Ground-state phase diagram of the Ising model on the Kekulé-distorted honeycomb lattice

The infinite Kekulé-distorted honeycomb lattice has sites (0,−2), (2,−2), (−2,0), (2,0), (−2,2), (0,2), repeated with periods (7,0) and (0,7), with metric R² = x² + xy + y². Each site has a spin σ = ±1, and H = Σ J σᵢσⱼ, counting each pair once, with couplings labelled by symmetry class.

class | R² | example | pairs per site
1 | 4 | (2,0) to (0,2) | 1
2 | 9 | (2,0) to (5,0) | 1/2
4 | 16 | (−2,0) to (2,0) | 1/2

Bound the ground-state energy per site, E₀, for all real J₁, J₂ and J₄.

With spatial averages C = ⟨σᵢσⱼ⟩, the energy per site is E = J₁C₁ + (1/2)J₂C₂ + (1/2)J₄C₄. An inequality that holds in every state of a small cluster can be averaged over all the cluster's symmetry images. That makes it a linear constraint on these moments in any configuration, periodic or not. Below, a, b, c, … are the values on a cluster's sites, in order, and brackets give the classes of their pairs.

On the 4-site cluster a (−2,0), b (−2,2), c (0,2), d (2,0) [ab, bc, cd in class 1; da in 4], one of a = b, b = c, c = d, d ≠ a must fail. Their failure rates obey 3(1 − C₁)/2 + (1 + C₄)/2 ≥ 1, or L₁ = 2 − 3C₁ + C₄ ≥ 0.
On the 4-site cluster a (−2,0), b (2,0), c (0,2), d (−2,2) [bc, cd, da in 1; ab in 4], one of a = b, b ≠ c, c ≠ d, d ≠ a must fail. Their failure rates obey (1 − C₄)/2 + 3(1 + C₁)/2 ≥ 1, or L₂ = 2 + 3C₁ − C₄ ≥ 0.
On a (5,2), b (5,0), c (2,0), d (0,2), e (0,5), f (2,5) [ab, cd, ef in 1; bc, de, fa in 2], one of a = b, b ≠ c, c = d, d ≠ e, e = f, f ≠ a must fail. Their failure rates obey 3(1 − C₁)/2 + 3(1 + C₂)/2 ≥ 1, or L₃ = 4 − 3C₁ + 3C₂ ≥ 0.
On a (5,2), b (2,5), c (0,5), d (0,2), e (2,0), f (5,0) [bc, de, fa in 1; ab, cd, ef in 2], one of a = b, b ≠ c, c = d, d ≠ e, e = f, f ≠ a must fail. Their failure rates obey 3(1 − C₂)/2 + 3(1 + C₁)/2 ≥ 1, or L₄ = 4 + 3C₁ − 3C₂ ≥ 0.

These, with the obvious 1 + C₂ ≥ 0, 1 − C₂ ≥ 0, 1 + C₄ ≥ 0 and 1 − C₄ ≥ 0, enclose a polytope with 10 vertices. As E is linear, its least value at a vertex bounds E₀ from below.

vertex | k with Lₖ = 0 | C₁ | C₂ | C₄ | E
I | 1 | 1 | 1 | 1 | (2J₁ + J₂ + J₄)/2
II | 1, 3 | 1/3 | −1 | −1 | (2J₁ − 3J₂ − 3J₄)/6
III | 2, 4 | −1/3 | 1 | 1 | (3J₂ + 3J₄ − 2J₁)/6
IV | 2 | −1 | −1 | −1 | (−2J₁ − J₂ − J₄)/2
V | 1, 3 | 1 | −1/3 | 1 | (6J₁ − J₂ + 3J₄)/6
VI | 2, 4 | −1 | 1/3 | −1 | (J₂ − 6J₁ − 3J₄)/6
VII | 1 | 1/3 | 1 | −1 | (2J₁ + 3J₂ − 3J₄)/6
VIII | 3 | 1/3 | −1 | 1 | (2J₁ − 3J₂ + 3J₄)/6
IX | 4 | −1/3 | 1 | −1 | (3J₂ − 2J₁ − 3J₄)/6
X | 2 | −1/3 | −1 | 1 | (3J₄ − 2J₁ − 3J₂)/6

Periodic structures realize these:
I: σ = +1 everywhere.
II: σ = −1 only where 2x − y ≡ 2, 3, 6 mod 7 (6-site cell).
III: σ = −1 only where y ≡ 0 mod 7 (6-site cell).
IV: σ = −1 only where x − y ≡ 4, 5 mod 7 (6-site cell).
V: σ = −1 only where y ≡ 0 mod 2 (12-site cell).
VI: σ = −1 only where 2x + y ≡ 2, 5, 10, 11 mod 14 (12-site cell).
VII: σ = −1 only at (2,0), (5,0), (−2,2), (0,2), (5,2), (7,2), (−5,5), (0,5), (2,5), (7,5), (−5,7), (−2,7), with periods (14,0), (0,14) (24-site cell).
VIII: σ = −1 only at (−5,−2), (0,−2), (2,−2), (7,−2), (−2,0), (2,0), (−2,2), (0,2), (5,2), (7,2), (−2,7), (2,7), with periods (14,0), (0,14) (24-site cell).
IX: σ = −1 only at (−2,−5), (5,−5), (−5,−2), (2,−2), (2,0), (5,0), (0,2), (7,2), (0,5), (7,5), (−5,7), (−2,7), with periods (14,0), (0,14) (24-site cell).
X: σ = −1 only at (5,−5), (−5,−2), (0,−2), (7,−2), (−2,0), (2,0), (0,2), (5,2), (7,2), (−5,5), (−2,7), (2,7), with periods (14,0), (0,14) (24-site cell).

As all 10 are realized, the bound is always exact. A realized vertex is a ground state wherever no adjacent vertex (in brackets) is lower, for example:
IV: J₁ ≥ 0 (II), J₂ ≥ 0 (VI), 2J₁ + 3J₄ ≥ 0 (X).
V: J₂ ≥ 0 (I), 2J₁ + J₂ + 3J₄ ≤ 0 (II), 2J₁ + J₂ ≤ 0 (VIII).
VI: 2J₁ + J₂ + 3J₄ ≥ 0 (III), J₂ ≤ 0 (IV), 2J₁ + J₂ ≥ 0 (IX).
VII: 2J₁ + 3J₄ ≥ 0 (I), J₂ ≤ 0 (II), J₁ ≤ 0 (IX).
VIII: J₄ ≤ 0 (II), 2J₁ + J₂ ≥ 0 (V), J₁ ≤ 0 (X).
IX: J₄ ≥ 0 (III), 2J₁ + J₂ ≤ 0 (VI), J₁ ≥ 0 (VII).
X: J₂ ≥ 0 (III), 2J₁ + 3J₄ ≤ 0 (IV), J₁ ≥ 0 (VIII).

The last table starts from the box in which each moment has its own range, and admits the Lₖ by cluster size. It counts the region's vertices and those that a structure realizes. The searches whose results were kept took 0.01 s, with candidate clusters and inequalities already listed.

inequalities | vertices | realized | relative volume
none | 8 | 2 | 1.59
up to 4 sites | 8 | 6 | 1.06
up to 6 sites | 10 | 10 | 1.00